Proving Temple's hypothesis for ¹Σg⁺, ³Σu⁺ and ¹Σu⁺ in two electrons on three charges 5/4 (line, R = 1.25 bohr)

Two electrons move in the continuum around fixed point charges: X(1), X(2) and X(3) lie on a line in that order, with spacing R, where R = 1.25. In atomic units Ĥ = h₁ + h₂ + 1/r₁₂, with h = −∇²/2 − (5/4)/r_X(1) − (5/4)/r_X(2) − (5/4)/r_X(3). Energies omit the Coulomb energy among the centres, 2·(25/16)/1.25 + (25/16)/2.5 = 3.125. The point group is D∞h, of whose rotations about the z axis only multiples of 45° are used to sort the states. In each of the sectors ¹Σg⁺ (totally symmetric), ³Σu⁺ (transforming like z) and ¹Σu⁺, the levels are E₀ ≤ E₁ ≤ …, with each multiplet counted once. How much repulsion must a bound on E₁ keep for Temple's inequality to bound E₀?

Bounds are rounded outwards (lower ones and ρ down, upper ones up). Gaps and widths come from the printed numbers, and the gaps are rounded up.

For a normalized ψ of K symmetrized correlated Gaussians, λ = ⟨Ĥ⟩ is an upper bound and r = (Ĥ − λ)ψ is the residual. If λ < ρ ≤ E₁, then (Ĥ − E₀)(Ĥ − ρ) ≥ 0, which gives Temple's E₀ ≥ λ − ‖r‖²/(ρ − λ). Even with half its kinetic energy, h is certified to stay above −3.8. So with T the electrons' kinetic energy and any s > 0, Ĥ + c ≥ (T + s)/2 for c = 7.6 + s/2. Dividing the product by Ĥ + c discounts the residual's short wavelengths, and gives the weighted bound E₀ ≥ λ − μ(ρ + c)/(ρ − λ) for a certified μ ≥ 2⟨r|(T + s)⁻¹|r⟩. Both norms are rounded up far enough to cover the rounding of λ.

The states of h below −0.339 are counted by the eigenvalues above 1 of its Birman–Schwinger kernel. Expanding that in 1518 Sturmians, with a bound on the rest, shows that eigenvalue number 31 is at most 0.958, so there are only 30: 6×σg + 4×σu + 4×πu + 2×πg + 2×δg + δu + φu. Gaussian orbitals |i⟩ approximate those, and 3×σg + πg + δg + 2×πu + 2×σu more, marked °, allow for correlation. Bounds on their residuals prove h ≥ Σ eᵢ|i⟩⟨i| − 0.339(1 − P), where P projects on all 43. These are the main ones used below, with their radius about the centre of charge, their mean inverse distance from each kind of centre (which shows where they sit) and their e:

orbital | √⟨r²⟩ | ⟨1/r_X(1)⟩ | ⟨1/r_X(2)⟩ | e
1σg | 1.11 | 0.87 | 1.40 | −2.7506
1σu | 1.61 | 1.00 | 0.75 | −1.9731
1πu | 2.05 | 0.52 | 0.63 | −1.2660
2σg | 2.25 | 0.66 | 0.84 | −1.2186
3σg | 2.8 | 0.50 | 0.45 | −0.9366
1πg | 3.0 | 0.42 | 0.41 | −0.7930
2σu | 3.7 | 0.39 | 0.35 | −0.7826
4σg | 4.8 | 0.29 | 0.36 | −0.5942
3σu | 4.7 | 0.27 | 0.26 | −0.4658
4σu | 6.7 | 0.22 | 0.21 | −0.4328
7σg° | 3.8 | 0.87 | 0.51 | −0.2266
5σu° | 3.4 | 0.71 | 0.72 | −0.0934

Without repulsion a configuration has its bare energy, the sum of its e. A state with an electron outside P is only known to lie above −2.7506 − 0.339 = −3.0896, a ceiling on every bound from these orbitals. Bazley's projection restores part of the repulsion: by Cauchy–Schwarz, 1/r₁₂ is at least the operator that is (Q r₁₂ Q)⁻¹ on a set Q of configurations and 0 elsewhere, so that replacement lowers every level. A bound is set either by an eigenvalue of the matrix inside Q or by something left outside. Q starts from the lowest two configurations. Each later step adds the lowest one outside if that holds the bound down, and otherwise the one that gains most at that step. The first few give a certificate: with their bare energies D on a diagonal and a rounded matrix M ≥ Q r₁₂ Q, completing squares in D + M⁻¹ − x leaves as many negative ones as there are eigenvalues below x. That is done with the exact M⁻¹ and shown rounded, without terms under 0.0005, and rounding M and x can leave it a little below the table's row for the same configurations. The conclusions use each table's last row, and not these short certificates. Each table also shows how far below λ the two bounds on E₀ fall with that ρ, rounded up.

¹Σg⁺ has 9·10/2 (σg⊗σg) + 6·7/2 (σu⊗σu) + 6·7/2 (πu⊗πu) + 3·4/2 (πg⊗πg) + 3·4/2 (δg⊗δg) + 1·2/2 (δu⊗δu) + 1·2/2 (φu⊗φu) = 101 configurations. With K = 256 (78 s), λ = −4.67585396, ‖r‖² = 0.0178, s = 2, c = 8.6 and μ = 5.08×10⁻⁷.

added to Q | its bare energy | ρ set by | ρ | ρ − λ | Temple gap | weighted gap
nothing |  | 1σg 2σg | −3.970 | 0.70585396 | 0.0253 | 0.00000334
(1σg)² | −2.7506 − 2.7506 = −5.5012 | 1σg 2σg | −3.970 | 0.70585396 | 0.0253 | 0.00000334
1σg 2σg | −2.7506 − 1.2186 = −3.9692 | (1σu)² | −3.947 | 0.72885396 | 0.0245 | 0.00000325
(1σu)² | −1.9731 − 1.9731 = −3.9462 | 1σg 3σg | −3.688 | 0.98785396 | 0.0181 | 0.00000253
1σg 3σg | −2.7506 − 0.9366 = −3.6872 | Q's matrix | −3.531 | 1.14485396 | 0.0156 | 0.00000225
(2σg)² | −1.2186 − 1.2186 = −2.4372 | Q's matrix | −3.519 | 1.15685396 | 0.0154 | 0.00000224
1σu 2σu | −1.9731 − 0.7826 = −2.7557 | Q's matrix | −3.512 | 1.16385396 | 0.0153 | 0.00000223
all 101 |  | Q's matrix | −3.459 | 1.21685396 | 0.0147 | 0.00000215

Dropping the repulsion already gives ρ > λ. For the first three, with x = −3.532:

rows of M | rows of M⁻¹, to four decimals | diagonal of D + M⁻¹ − x
1.428  −0.413  0.341 | 0.7580  0.1194  −0.0970 | −1.2112
−0.413  2.206  −0.512 | 0.1194  0.5002  0.1059 | 0.0630
0.341  −0.512  2.034 | −0.0970  0.1059  0.5346 | 0.1204

The quadratic form is about −1.211(v₁ − 0.099v₂ + 0.080v₃)² + 0.128(v₃ + 0.752v₂)² + 0.0024v₂². Outside Q nothing is below 1σg 3σg at −3.6872, so E₁ ≥ −3.6872.

³Σu⁺ has 9·6 (σg⊗σu) + 6·3 (πu⊗πg) + 3·1 (δg⊗δu) = 75 configurations. With K = 256 (79 s), λ = −4.20670245, ‖r‖² = 0.0166, s = 2, c = 8.6 and μ = 4.05×10⁻⁷.

added to Q | its bare energy | ρ set by | ρ | ρ − λ | Temple gap | weighted gap
nothing |  | 1σg 2σu | −3.534 | 0.67270245 | 0.0247 | 0.00000305
1σg 1σu | −2.7506 − 1.9731 = −4.7237 | 1σg 2σu | −3.534 | 0.67270245 | 0.0247 | 0.00000305
1σg 2σu | −2.7506 − 0.7826 = −3.5332 | Q's matrix | −3.256 | 0.95070245 | 0.0175 | 0.00000228
1σg 5σu° | −2.7506 − 0.0934 = −2.8440 | Q's matrix | −3.251 | 0.95570245 | 0.0174 | 0.00000227
1σg 4σu | −2.7506 − 0.4328 = −3.1834 | Q's matrix | −3.246 | 0.96070245 | 0.0173 | 0.00000226
1σu 4σg | −1.9731 − 0.5942 = −2.5673 | Q's matrix | −3.244 | 0.96270245 | 0.0173 | 0.00000226
1πu 1πg | −1.2660 − 0.7930 = −2.0590 | Q's matrix | −3.243 | 0.96370245 | 0.0173 | 0.00000226
all 75 |  | Q's matrix | −3.239 | 0.96770245 | 0.0172 | 0.00000225

Dropping the repulsion already gives ρ > λ. For the first three, with x = −3.252:

rows of M | rows of M⁻¹, to four decimals | diagonal of D + M⁻¹ − x
2.14  −0.30  −0.20 | 0.4775  0.0451  0.0415 | −0.9942
−0.30  3.67  −0.54 | 0.0451  0.2844  0.0563 | 0.0032
−0.20  −0.54  2.89 | 0.0415  0.0563  0.3594 | 0.7674

The quadratic form is about −0.994(v₁ − 0.045v₂ − 0.042v₃)² + 0.769(v₃ + 0.076v₂)² + 0.0009v₂². Outside Q nothing is below 1σg 3σu at −3.2164, so E₁ ≥ −3.252, against the table's −3.251.

¹Σu⁺ has 9·6 (σg⊗σu) + 6·3 (πu⊗πg) + 3·1 (δg⊗δu) = 75 configurations. With K = 256 (74 s), λ = −3.91739883, ‖r‖² = 0.0200, s = 2, c = 8.6 and μ = 7.98×10⁻⁷.

added to Q | its bare energy | ρ set by | ρ | ρ − λ | Temple gap | weighted gap
nothing |  | 1σg 2σu | −3.534 | 0.38339883 | 0.0522 | 0.00001055
1σg 1σu | −2.7506 − 1.9731 = −4.7237 | 1σg 2σu | −3.534 | 0.38339883 | 0.0522 | 0.00001055
1σg 2σu | −2.7506 − 0.7826 = −3.5332 | Q's matrix | −3.243 | 0.67439883 | 0.0297 | 0.00000634
1σg 5σu° | −2.7506 − 0.0934 = −2.8440 | Q's matrix | −3.235 | 0.68239883 | 0.0294 | 0.00000628
1σg 4σu | −2.7506 − 0.4328 = −3.1834 | Q's matrix | −3.231 | 0.68639883 | 0.0292 | 0.00000625
1σu 4σg | −1.9731 − 0.5942 = −2.5673 | Q's matrix | −3.229 | 0.68839883 | 0.0291 | 0.00000623
1σu 7σg° | −1.9731 − 0.2266 = −2.1997 | Q's matrix | −3.228 | 0.68939883 | 0.0291 | 0.00000622
all 75 |  | Q's matrix | −3.219 | 0.69839883 | 0.0287 | 0.00000615

Dropping the repulsion already gives ρ > λ. For the first three, with x = −3.236:

rows of M | rows of M⁻¹, to four decimals | diagonal of D + M⁻¹ − x
1.452  −0.389  −0.280 | 0.7309  0.0922  0.0906 | −0.7568
−0.389  3.638  −0.565 | 0.0922  0.2953  0.0680 | −0.0019
−0.280  −0.565  2.835 | 0.0906  0.0680  0.3752 | 0.7672

The quadratic form is about 0.767(v₃ + 0.118v₁ + 0.089v₂)² − 0.768(v₁ − 0.110v₂)² + 0.0013v₂². Outside Q nothing is below 1σg 3σu at −3.2164, so E₁ ≥ −3.236, against the table's −3.235.

Below, E₀ is enclosed by λ and the smallest gap. Separate Ritz calculations bound E₁ from above. The width of E₀'s enclosure is given relative to the ionization energy (the ion's ground energy, from a separate trial function, less this level's upper bound: −2.750 + 4.675 = 1.925 for ¹Σg⁺, −2.750 + 4.206 = 1.456 for ³Σu⁺, −2.750 + 3.917 = 1.167 for ¹Σu⁺).

sector | leading configurations of E₀ → E₁ (uncertified) | E₀ | width | E₁ | E₁ − E₀
¹Σg⁺ | (1σg)² (95%) → 1σg 2σg (54%) | [−4.67585611, −4.67585396] | 0.00011% | [−3.459, −3.435] | [1.216, 1.241]
³Σu⁺ | 1σg 1σu (98%) → 1σg 2σu (92%) | [−4.20670470, −4.20670245] | 0.00015% | [−3.239, −3.233] | [0.967, 0.974]
¹Σu⁺ | 1σg 1σu (94%) → 1σg 2σu (83%) | [−3.91740498, −3.91739883] | 0.00053% | [−3.219, −3.206] | [0.698, 0.712]

The second Ritz value of ψ's Gaussians, −3.430 in ¹Σg⁺, −3.221 in ³Σu⁺ and −3.202 in ¹Σu⁺, is above E₁ and would be a false ρ. The lowest triplet is ³Σu⁺, as the same methods give ³Πu ≥ −3.5431, ³Σg⁺ ≥ −3.5119, ³Πg ≥ −3.1976 and at least −3.1410 in every other sector.